Lowest level of a polyomino of 19 squares with free and hard walls

· A B C · ·
· · D E F ·
· G H I J ·
· K L M N O
P Q R S · ·

In the union of these 19 unit squares, a particle has the energy ∫|∇ψ|² + ∮αψ², so that ∂ψ/∂n + αψ = 0 on the boundary. Here α = ∞ (hard, ψ = 0) along the top of P; and α = 0 (free, or Neumann) on every other wall. Bound the lowest eigenvalue λ, in the continuum. How does λ respond to a change of one wall?

Bounds are rounded outwards (lower ones down, upper ones up). Gaps come from the printed bounds.

Along a straight run of squares, the energy per unit probability is at least the lowest level of an interval with the same length and end coefficients.

direction | runs | length | α at the ends | level ≥
along x | ABC, DEF | 3 | 0, 0 | 0
along x | GHIJ, PQRS | 4 | 0, 0 | 0
along x | KLMNO | 5 | 0, 0 | 0
along y | A, O | 1 | 0, 0 | 0
along y | BDHLR, CEIMS | 5 | 0, 0 | 0
along y | FJN, GKQ | 3 | 0, 0 | 0
along y | P | 1 | 0, ∞ | 2.4674

No square's two runs are cheaper than A's, so slicing gives only λ ≥ 0.

From above, try a piecewise bilinear ψ with these corner values:

 · 19 19 18 18  ·  ·
 · 19 18 18 18 18  ·
 · 12 14 16 17 17  ·
 · 10 11 14 16 17 17
 0  0  9 12 15 17 17
 1  3  7 12 13  ·  ·

Summed over A to S, ∫|∇ψ|² = (4 + 4 + 0 + 64 + 16 + 6 + 52 + 76 + 28 + 4 + 430 + 78 + 52 + 16 + 0 + 34 + 280 + 106 + 34)/6 = 214 and ∫ψ² = (12658 + 11992 + 11664 + 9832 + 10720 + 11028 + 4996 + 6844 + 8944 + 10102 + 2224 + 4800 + 7336 + 9514 + 10404 + 52 + 946 + 3652 + 6100)/36 = 11984/3. So λ ≤ 3/56 ≤ 0.05358.

Hersch's method gives each shared edge its own number p, and adds p∫ψ² over that edge to the energy on one side and −p∫ψ² on the other, which changes nothing in total. Each square then separates into intervals with these Robin coefficients at their ends (α at walls), and λ is at least the lowest square's level. The table gives each interval's two coefficients and its ground state, with rounded constants and coordinates measured within the square, and adds up the exact levels, each rounded down.

square | x ends: ground state | y ends: ground state | level ≥
A | (0, 0.029): cos(0.169x) | (0, 0): 1 | 0.0287
B | (−0.029, 0.006): cosh(0.153(1−x) + 0.039) | (0.053, 0): cos(0.228(1−y)) | −0.0234 + 0.0520 = 0.0286
C | (−0.006, 0): cosh(0.0775(1−x)) | (0.035, 0): cos(0.186(1−y)) | −0.0061 + 0.0345 = 0.0284
D | (0, −0.019): cosh(0.138x) | (0.107, −0.053): cos(0.218y − 0.46) | −0.0192 + 0.0474 = 0.0282
E | (0.019, −0.003): cos(0.126x − 0.15) | (0.049, −0.035): cos(0.111y − 0.42) | 0.0158 + 0.0122 = 0.0280
F | (0.003, 0): cos(0.0547(1−x)) | (0.026, 0): cos(0.161(1−y)) | 0.0029 + 0.0257 = 0.0286
G | (0, −0.103): cosh(0.327x) | (0.142, 0): cos(0.368(1−y)) | −0.1067 + 0.1355 = 0.0288
H | (0.103, −0.057): cos(0.199x − 0.48) | (0.107, −0.107): exp(0.107y) | 0.0395 − 0.0115 = 0.0280
I | (0.057, −0.034): cos(0.145x − 0.38) | (0.059, −0.049): cos(0.0842y − 0.61) | 0.0209 + 0.0070 = 0.0279
J | (0.034, 0): cos(0.183(1−x)) | (0.021, −0.026): cosh(0.0745y + 0.29) | 0.0336 − 0.0056 = 0.0280
K | (0, −0.164): cosh(0.416x) | (0.423, −0.142): cos(0.449y − 0.76) | −0.1734 + 0.2017 = 0.0283
L | (0.164, −0.099): cos(0.218x − 0.64) | (0.098, −0.107): cosh(0.140y + 0.87) | 0.0477 − 0.0196 = 0.0281
M | (0.099, −0.082): cos(0.0940x − 0.81) | (0.084, −0.059): cos(0.141y − 0.54) | 0.0088 + 0.0198 = 0.0286
N | (0.082, −0.029): cos(0.223x − 0.35) | (0, −0.021): cosh(0.145y) | 0.0497 − 0.0212 = 0.0285
O | (0.029, 0): cos(0.169(1−x)) | (0, 0): 1 | 0.0287
P | (0, −1.43): cosh(1.56x) | (0, ∞): cos(πy/2) | −2.4388 + 2.4674 = 0.0286
Q | (1.43, −0.291): sin(0.720x + 0.47) | (0, −0.423): cosh(0.700y) | 0.5187 − 0.4900 = 0.0287
R | (0.291, −0.119): cos(0.360x − 0.68) | (0, −0.098): cosh(0.318y) | 0.1298 − 0.1013 = 0.0285
S | (0.119, 0): cos(0.338(1−x)) | (0, −0.084): cosh(0.294y) | 0.1144 − 0.0865 = 0.0279

Hence λ ≥ 0.0279, set by I and S. Subdividing tightens this. Each row below uses the optimal p on its grid for the lower bound, and Rayleigh–Ritz with piecewise biquadratic functions for the upper one. Graded parts grow as 1:3:5:… from both ends.

parts per side | numbers p | functions | lower | upper | gap/upper | time
1 | 26 | 98 | 0.0284 | 0.0451 | 37% | 10 ms
2 equal | 128 | 348 | 0.0319 | 0.0429 | 26% | 30 ms
4 graded | 560 | 1304 | 0.0356 | 0.0407 | 13% | 70 ms
8 graded | 2336 | 5040 | 0.0376 | 0.0398 | 5.5% | 0.3 s
16 graded | 9536 | 19808 | 0.03856 | 0.03945 | 2.3% | 1.6 s

With a single wall changed, the same two methods give these enclosures of λ, for six of the 16 walls.

wall | α | lower | upper
left of D | 0 → ∞ | 0.1479 | 0.1527
right of C | 0 → ∞ | 0.1259 | 0.1309
top of F | 0 → ∞ | 0.1311 | 0.1363
top of O | 0 → ∞ | 0.0923 | 0.0958
left of A | 0 → ∞ | 0.0779 | 0.0797
bottom of A | 0 → ∞ | 0.0958 | 0.0996